A sum of squares for the transverse-field Ising model on a wheel with five spokes

Each site has a spin ½ with Pauli matrices X, Y, Z, and a string is a product of these. Enclose the lowest eigenvalue E₀ of
  (a) H = −2Z₁Z₂ − 2Z₁Z₅ − 2Z₁Z₆ − 2Z₂Z₃ − 2Z₂Z₆ − 2Z₃Z₄ − 2Z₃Z₆ − 2Z₄Z₅ − 2Z₄Z₆ − 2Z₅Z₆ − X₁ − X₂ − X₃ − X₄ − X₅ − 4X₆
  (b) H = −Z₁Z₂ − Z₁Z₅ − 2Z₁Z₆ − Z₂Z₃ − 2Z₂Z₆ − Z₃Z₄ − 2Z₃Z₆ − Z₄Z₅ − 2Z₄Z₆ − 2Z₅Z₆ − X₁ − X₂ − X₃ − X₄ − X₅ − 2X₆

Bounds are rounded outwards (lower ones down, upper ones up). Unless stated otherwise, percentages come from the rounded numbers as printed.

(a) Giving each term its own lowest eigenvalue, E₀ ≥ −29. The aim is to write the energy as a constant plus squares A†A, whose means cannot be negative. H is unchanged by the site permutations (1 2 3 4 5) and (1 2)(3 5). Average the ground state over the group that these generate, and write ≃ between operators that then have equal means. Then H ≃ −10Z₁Z₂ − 10Z₁Z₆ − 5X₁ − 4X₆. In A†A, two strings with real coefficients leave a cross term only if they commute, and a relative factor i reverses that. Take
  A₁ = 6 − 6Z₃Z₄ − 2X₄ − iZ₄Y₅ + iY₃Z₆ − iY₄Z₆ + iY₅Z₆
    A₁†A₁ = 80 − 72Z₃Z₄ − 24X₄ − 12X₃Z₄Z₆ + 12Z₃X₄Z₆ + 2Y₄Y₅ − 6Z₄Z₆ − 2Y₃Z₄Y₅Z₆ − 2Y₃Y₄ + 2Y₃Y₅ ≃ 80 − 72Z₁Z₂ − 24X₁ − 6Z₁Z₆ − 2Y₁Z₂Y₃Z₆ + 2Y₁Y₃
  A₂ = 10 − 9Z₁Z₆ − 4X₆ + iY₄Z₅ + 2iY₁Z₆ − 2iY₄Z₆
    A₂†A₂ = 206 − 180Z₁Z₆ − 80X₆ − 36X₁ − 16Y₁Y₆ + 16Y₄Y₆ + 4Y₁Y₄Z₅Z₆ − 4Z₅Z₆ − 8Y₁Y₄ ≃ 206 − 184Z₁Z₆ − 80X₆ − 36X₁ + 4Y₁Z₂Y₃Z₆ − 8Y₁Y₃
Let W = 8A₁†A₁ + 3A₂†A₂, and compare it with the energy term by term:
operator | coefficient in W | in 60H
Z₁Z₂ | 8·(−72) = −576 | −600
Z₁Z₆ | 8·(−6) + 3·(−184) = −600 | −600
X₁ | 8·(−24) + 3·(−36) = −300 | −300
X₆ | 3·(−80) = −240 | −240
Y₁Z₂Y₃Z₆ | 8·(−2) + 3·4 = −4 | 0
Y₁Y₃ | 8·2 + 3·(−8) = −8 | 0
1 | 8·80 + 3·206 = 1258 | 0
So 60H ≃ W − 1258 − 24Z₁Z₂ + 4Y₁Z₂Y₃Z₆ + 8Y₁Y₃. As ⟨W⟩ ≥ 0 and no string's mean exceeds 1 in size, E₀ ≥ (−1258 − 24 − 4 − 8)/60 = −647/30 ≥ −21.5667.

For an upper bound, take these blocks side by side (unnormalized, with Z = 1 on ↑):
  7|↑↑⟩ + |↑↓⟩ + |↓↑⟩ on sites 1 and 2, with ⟨X₁⟩ = ⟨X₂⟩ = 14/51, ⟨Z₁⟩ = ⟨Z₂⟩ = 49/51, ⟨Z₁Z₂⟩ = 47/51
  5|↑↑⟩ + |↑↓⟩ on sites 3 and 6, with ⟨X₃⟩ = 0, ⟨Z₃⟩ = 1, ⟨X₆⟩ = 5/13, ⟨Z₆⟩ = ⟨Z₃Z₆⟩ = 12/13
  7|↑↑⟩ + |↑↓⟩ + |↓↑⟩ on sites 4 and 5, with ⟨X₄⟩ = ⟨X₅⟩ = 14/51, ⟨Z₄⟩ = ⟨Z₅⟩ = 49/51, ⟨Z₄Z₅⟩ = 47/51
A term's mean is the product of its parts' means in the blocks. This gives ⟨H⟩ = −2·(47/51) − 2·(49/51)·(49/51) − 2·(49/51)·(12/13) − 2·(49/51) − 2·(49/51)·(12/13) − 2·(49/51) − 2·(12/13) − 2·(47/51) − 2·(49/51)·(12/13) − 2·(49/51)·(12/13) − 14/51 − 14/51 − 14/51 − 14/51 − 4·(5/13) ≤ −20.9533.

Hence −21.5667 ≤ E₀ ≤ −20.9533, a gap of 2.9% of the trial energy's depth below the spectrum's mean (at 0). Numerically (uncertified) E₀ ≈ −21.2026, so the lower bound has 59% of the slack. Of the unrounded lower bound's slack in the ground state, in shares rounded to add up, the squares in turn hold 19%, 23%, and the leftover terms 58%.

(b) Term by term, E₀ ≥ −22. Average as before. Then H ≃ −5Z₁Z₂ − 10Z₁Z₆ − 5X₁ − 2X₆. Take
  A₁ = 2Z₃Z₄ + X₃ − 2X₆ − 2iY₄Z₆ + 2iZ₁Y₆ − 4iZ₅Y₆
    A₁†A₁ = 33 − 8Z₃Z₄X₆ − 8Z₃X₄Z₆ − 4X₃X₆ + 8Y₄Y₆ + 8Z₁Z₆ − 16Z₅Z₆ − 16Z₁Z₅ ≃ 33 − 8Z₁Z₂X₆ − 8Z₁X₂Z₆ − 4X₁X₆ + 8Y₁Y₆ − 8Z₁Z₆ − 16Z₁Z₂
  A₂ = 8 − 2Z₃Z₄ − 6Z₄Z₆ − X₃ − X₆ + 2iY₄Z₆
    A₂†A₂ = 110 − 32Z₃Z₄ − 96Z₄Z₆ − 16X₃ − 16X₆ + 24Z₃Z₆ + 4Z₃Z₄X₆ − 8Z₃X₄Z₆ + 12X₃Z₄Z₆ − 24X₄ + 2X₃X₆ − 4Y₄Y₆ ≃ 110 − 32Z₁Z₂ − 72Z₁Z₆ − 40X₁ − 16X₆ + 4Z₁Z₂X₆ + 4Z₁X₂Z₆ + 2X₁X₆ − 4Y₁Y₆
Let W = A₁†A₁ + 2A₂†A₂:
operator | in W | in 16H
Z₁Z₂ | −16 + 2·(−32) = −80 | −80
Z₁Z₆ | −8 + 2·(−72) = −152 | −160
X₁ | 2·(−40) = −80 | −80
X₆ | 2·(−16) = −32 | −32
Z₁Z₂X₆ | −8 + 2·4 = 0 | 0
Z₁X₂Z₆ | −8 + 2·4 = 0 | 0
X₁X₆ | −4 + 2·2 = 0 | 0
Y₁Y₆ | 8 + 2·(−4) = 0 | 0
1 | 33 + 2·110 = 253 | 0
So 16H ≃ W − 253 − 8Z₁Z₆. Thus E₀ ≥ (−253 − 8)/16 = −261/16 = −16.3125.

For an upper bound, take these blocks side by side:
  |↑↓⟩ + |↓↑⟩ + 7|↓↓⟩ on sites 1 and 2, with ⟨X₁⟩ = ⟨X₂⟩ = 14/51, ⟨Z₁⟩ = ⟨Z₂⟩ = −49/51, ⟨Z₁Z₂⟩ = 47/51
  |↑↓⟩ + |↓↑⟩ + 7|↓↓⟩ on sites 3 and 6, with ⟨X₃⟩ = ⟨X₆⟩ = 14/51, ⟨Z₃⟩ = ⟨Z₆⟩ = −49/51, ⟨Z₃Z₆⟩ = 47/51
  |↑↓⟩ + |↓↑⟩ + 7|↓↓⟩ on sites 4 and 5, with ⟨X₄⟩ = ⟨X₅⟩ = 14/51, ⟨Z₄⟩ = ⟨Z₅⟩ = −49/51, ⟨Z₄Z₅⟩ = 47/51
This gives ⟨H⟩ = −47/51 − (−49/51)·(−49/51) − 2·(−49/51)·(−49/51) − (−49/51)·(−49/51) − 2·(−49/51)·(−49/51) − (−49/51)·(−49/51) − 2·(47/51) − 47/51 − 2·(−49/51)·(−49/51) − 2·(−49/51)·(−49/51) − 14/51 − 14/51 − 14/51 − 14/51 − 14/51 − 2·(14/51) ≤ −15.7620.

Hence −16.3125 ≤ E₀ ≤ −15.7620, a gap of 3.5% of the trial energy's depth below the spectrum's mean (at 0). Numerically E₀ ≈ −15.8328, so the lower bound has 87% of the slack. The squares hold 87%, 7%, and the leftover terms 6%.